Gap of a frustration-free condensate with 3 modes

N bosons with annihilators a, b, c have the Hamiltonian H/N, where H = 2B₁†B₁ + 2B₂†B₂ + 3B₃†B₃ + B₄†B₄ + 2B₅†B₅ and
B₁ = a² − b²
B₂ = a² − bc
B₃ = ab − c²
B₄ = ac − bc
B₅ = bc − c²
Bound the least nonzero level Δ as N → ∞.

All bounds are rounded outwards (lower ones down, upper ones up). The percentage width comes from the printed bounds.

H is a sum of positive terms hᵢⱼ, one for each pair of particles. On monomials in the creation operators it acts by differentiation, and is an integer matrix. Two particles: H = [[8,0,0,−4,−2,0], [0,3,0,0,0,−6], [0,0,1,0,−1,0], [−4,0,0,4,0,0], [−4,0,−1,0,5,−4], [0,−3,0,0,−2,10]] on a²,ab,ac,b²,bc,c². So a pair term has norm at most 13.165.

Upper bounds. A condensate φ on which every B vanishes has zero energy. Move one boson to an eigenvector of the weighted sum of ∇B∇Bᵀ/|φ|². That state is an eigenstate of H/N up to an error of order 1/√N, so each nonzero eigenvalue x is at least Δ. For example, by amplitudes a:b:c,
1:1:1 has [[20,−10,−10], [−10,16,−6], [−10,−6,16]]/3, x(3x − 22)(x − 10) = 0, so Δ ≤ 22/3.

Lower bounds. H² sums products of pair terms that coincide (≥ 0), share one particle (T) or are disjoint (R ≥ 0). If T + tR ≥ κH for n particles and some fixed t, averaging over the n-subsets of N particles gives T + tR(n − 3)/(N − 3) ≥ κH(N − 2)/(n − 2). For large N the left side is at most H², so Δ ≥ κ/(n − 2). For n = 3, κ is the least generalized eigenvalue away from the zero mode. On the class of connected states on which H acts:
a³,a²b,a²c,ab²,abc,ac²,b³,b²c,bc²,c³: H = [[24,0,0,−4,−2,0,0,0,0,0], [0,14,0,0,0,−6,−12,−4,0,0], [0,0,10,0,−1,0,0,−4,−4,0], [−12,0,0,10,0,0,0,0,−6,0], [−12,0,−2,0,9,−4,0,−2,0,−18], [0,−6,0,0,−2,12,0,0,−2,0], [0,−4,0,0,0,0,12,0,0,0], [0,−4,−4,0,−1,0,0,14,−4,0], [0,0,−4,−6,0,−2,0,−4,20,−12], [0,0,0,0,−3,0,0,0,−4,30]], T = [[384,0,0,−88,−40,0,0,4,24,36], [0,154,16,0,2,−78,−168,−60,20,0], [0,16,42,24,−9,4,0,−30,−52,42], [−264,0,24,98,16,12,0,0,−102,72], [−240,4,−18,32,100,−24,0,−26,68,−468], [0,−78,4,12,−12,62,72,36,−52,48], [0,−56,0,0,0,24,96,0,0,0], [12,−60,−30,0,−13,36,0,130,−76,66], [72,20,−52,−102,34,−52,0,−76,310,−420], [36,0,14,24,−78,16,0,22,−140,624]], κ = 1.035
So Δ ≥ 1.03.

Lower bounds on Δ as n grows. Knabe's version uses only the n-particle gap ε and the pair term's norm, and the other columns are κ/(n − 2):
n | largest matrix | gap ε of H ≥ | Knabe (ε − 13.165)/(n − 2) | t = 0 | t = 1 | t = 100 | seconds
3 | 10 | 4.137 | none | 1.03 | 1.03 | 1.03 | 0.02
4 | 15 | 9.45 | none | 1.99 | 3.25 | 7.21 | 0.02
5 | 21 | 16.57 | 1.135 | 2.57 | 4.43 | 7.287 | 0.02
7 | 36 | 36.68 | 4.703 | 2.90 | 5.77 | 7.311 | 0.03
10 | 66 | 61.87 | 6.08 | 3.19 | 6.36 | 7.320 | 0.05
15 | 136 | 98.83 | 6.58 | 3.43 | 6.73 | 7.3261 | 0.09
25 | 351 | 172.3 | 6.91 | 3.63 | 6.99 | 7.3294 | 0.6

So 7.3294 ≤ Δ ≤ 22/3, a width of 0.054% of the upper bound. A worst state (uncertified) at n = 25, t = 100 has mean composition 32:34:34%, against 33:33:33% (100% in all before rounding) for the best condensate above.